Six strictly correlated electrons in a dome-shaped cloud with a dome-shaped core

In continuous three-dimensional space, six electrons have a density ρ that is the sum of a part ∝ (1 − r²/4)³ for r < 2, holding 2, and a part ∝ (1 − r²/36) for r < 6, holding 4. Pairs at distance d repel with w = exp(−d/2)/d. V is the least mean repulsion of any plan, a joint distribution of the 6 positions with density ρ.

Bounds on V are rounded outwards (lower ones down, upper ones up), and percentages come from the printed numbers unless stated otherwise.

A first bound uses only ∫r²ρ = 2·(12/11) + 4·(108/7) = 4920/77. As Σ_{i<j} d² = 6Σ|r_i|² − |Σr_i|², the mean d² of the 15 pairs is at most (2/5)·(4920/77) ≈ 25.6, and since w is falling and convex in d², V is at least 15 times w at that d²: V ≥ 0.236.

Upper bounds. The mean number N(r) within r is 1, 2, … at r = 0.968, 1.50, 2.93, 3.86, 4.67. Cut ρ into 2400 thin shells of equal weight, deal them into 400 equally likely configurations, optimize each one's angles and rotate it at random. Placing electrons at N(r) = t, 1 + t, 2 + t, … for 0 < t < 1 gives V ≤ 0.71721, the zigzag t, 2 − t, 2 + t, 4 − t, 4 + t, … gives 0.68357, and annealing the deal gives 0.67595 (14 s).

Lower bounds. Suppose w ≥ g = u(r) + u(r′) + Σ_{l≤L} K_l(r, r′) P_l(cos θ) at all radii and mutual angles θ, where each kernel K_l is positive semidefinite. Summed over all pairs and self-pairs, its term is a sum of squared multipole moments, which average at least those of ρ (zero for l > 0). So V ≥ 5∫ρu + ½∬ρρK₀ − ½Σ∫ρK_l(r, r). A semidefinite program finds g in 18 radial splines, and interval arithmetic checks it everywhere, lowering it slightly where needed. Gaps to the best plan are relative to its repulsion:
L | unknowns | V ≥ | gap | time | g at r = r′ = 2.9
0 | 171 | 0.46892 | 31% | 5 s | 0.0095
1 | 342 | 0.66570 | 1.5% | 7 s | 0.0278 + 0.0240 cos θ
2 | 513 | 0.67309 | 0.42% | 12 s | 0.0332 + 0.0327 cos θ + 0.0076 P₂
3 | 684 | no gain | 0.42% | 9 s | 0.0332 + 0.0326 cos θ + 0.0076 P₂
4 | 855 | no gain | 0.42% | 13 s | 0.0331 + 0.0325 cos θ + 0.0075 P₂
Terms of g under 0.00005 in size are left out.

So 0.67309 ≤ V ≤ 0.67595. What follows is uncertified. In the best plan, multipole fluctuations account for 11% of the unrounded gap (l = 0), 11% (l = 1) and 22% (l = 2). The rest is any other l, w − g on the plan's pairs, and discretization.

The bound's derivative approximates the Kantorovich potential v = δV/δρ; a trap −v would balance the repulsion. The last three columns are averages over the best plan, for an electron at r and for the count within r:
r | N(r) | ρ | v − v(5.5) | outward force | distance to nearest neighbour | count's variance
0.51 | 0.20 | 0.33 | 0.725 | 0.24 | 1.8 | 0.16
0.78 | 0.61 | 0.25 | 0.654 | 0.29 | 1.9 | 0.24
1 | 1.07 | 0.18 | 0.589 | 0.30 | 1.8 | 0.14
1.3 | 1.70 | 0.086 | 0.498 | 0.30 | 1.9 | 0.21
1.7 | 2.19 | 0.019 | 0.388 | 0.26 | 2.1 | 0.21
2.6 | 2.72 | 0.0090 | 0.205 | 0.15 | 2.7 | 0.21
3.2 | 3.26 | 0.0079 | 0.128 | 0.10 | 3.2 | 0.43
3.7 | 3.81 | 0.0068 | 0.0835 | 0.075 | 3.7 | 0.93
4.1 | 4.30 | 0.0059 | 0.0567 | 0.060 | 4.1 | 0.81
4.6 | 4.92 | 0.0046 | 0.0313 | 0.044 | 4.6 | 0.08
5 | 5.38 | 0.0034 | 0.0155 | 0.037 | 4.5 | 0.23
5.5 | 5.82 | 0.0018 | 0 | 0.028 | 4.9 | 0.15

How closely the rounded series for g follow w at r = r′ = 2.9:
θ | w | L = 1 | L = 2
15° | 0.9047 | 0.0510 | 0.0716
30° | 0.3145 | 0.0486 | 0.0663
45° | 0.1485 | 0.0448 | 0.0582
60° | 0.0809 | 0.0398 | 0.0486
75° | 0.0485 | 0.0340 | 0.0386
90° | 0.0314 | 0.0278 | 0.0294
105° | 0.0218 | 0.0216 | 0.0217
120° | 0.0162 | 0.0158 | 0.0159
150° | 0.0108 | 0.0070 | 0.0096
180° | 0.0095 | 0.0038 | 0.0081

Each program's dual is a relaxed pair distribution. In any plan 6 + 2⟨Σ_{i<j} P_l(cos θ)⟩ is a mean square, but these distributions need to keep it nonnegative only for l ≤ L:
l | L = 1 | L = 2 | plan
1 | 0.5 | 0.7 | 0.8
2 | −4 | 0.8 | 1.2
3 | 10 | 5 | 5
4 | 11 | 14 | 14
5 | 1.3 | 0.5 | 4
6 | 6 | 7 | 6

Some of the plan's configurations, as radii and angles from the outermost, with their repulsion before rounding:
5.6 at 0°, 3.1 at 82°, 3.1 at 82°, 2.8 at 82°, 1.5 at 179°, 0.40 at 5°: repulsion 0.677
5.0 at 0°, 3.8 at 88°, 3.8 at 88°, 2.3 at 91°, 1.3 at 165°, 0.59 at 13°: repulsion 0.668
5.5 at 0°, 3.5 at 91°, 3.4 at 91°, 2.8 at 92°, 1.0 at 174°, 0.72 at 3°: repulsion 0.663
5.1 at 0°, 4.4 at 92°, 4.4 at 92°, 1.5 at 168°, 1.4 at 81°, 0.83 at 47°: repulsion 0.694
4.7 at 0°, 4.0 at 86°, 4.0 at 87°, 2.3 at 179°, 0.92 at 78°, 0.89 at 77°: repulsion 0.669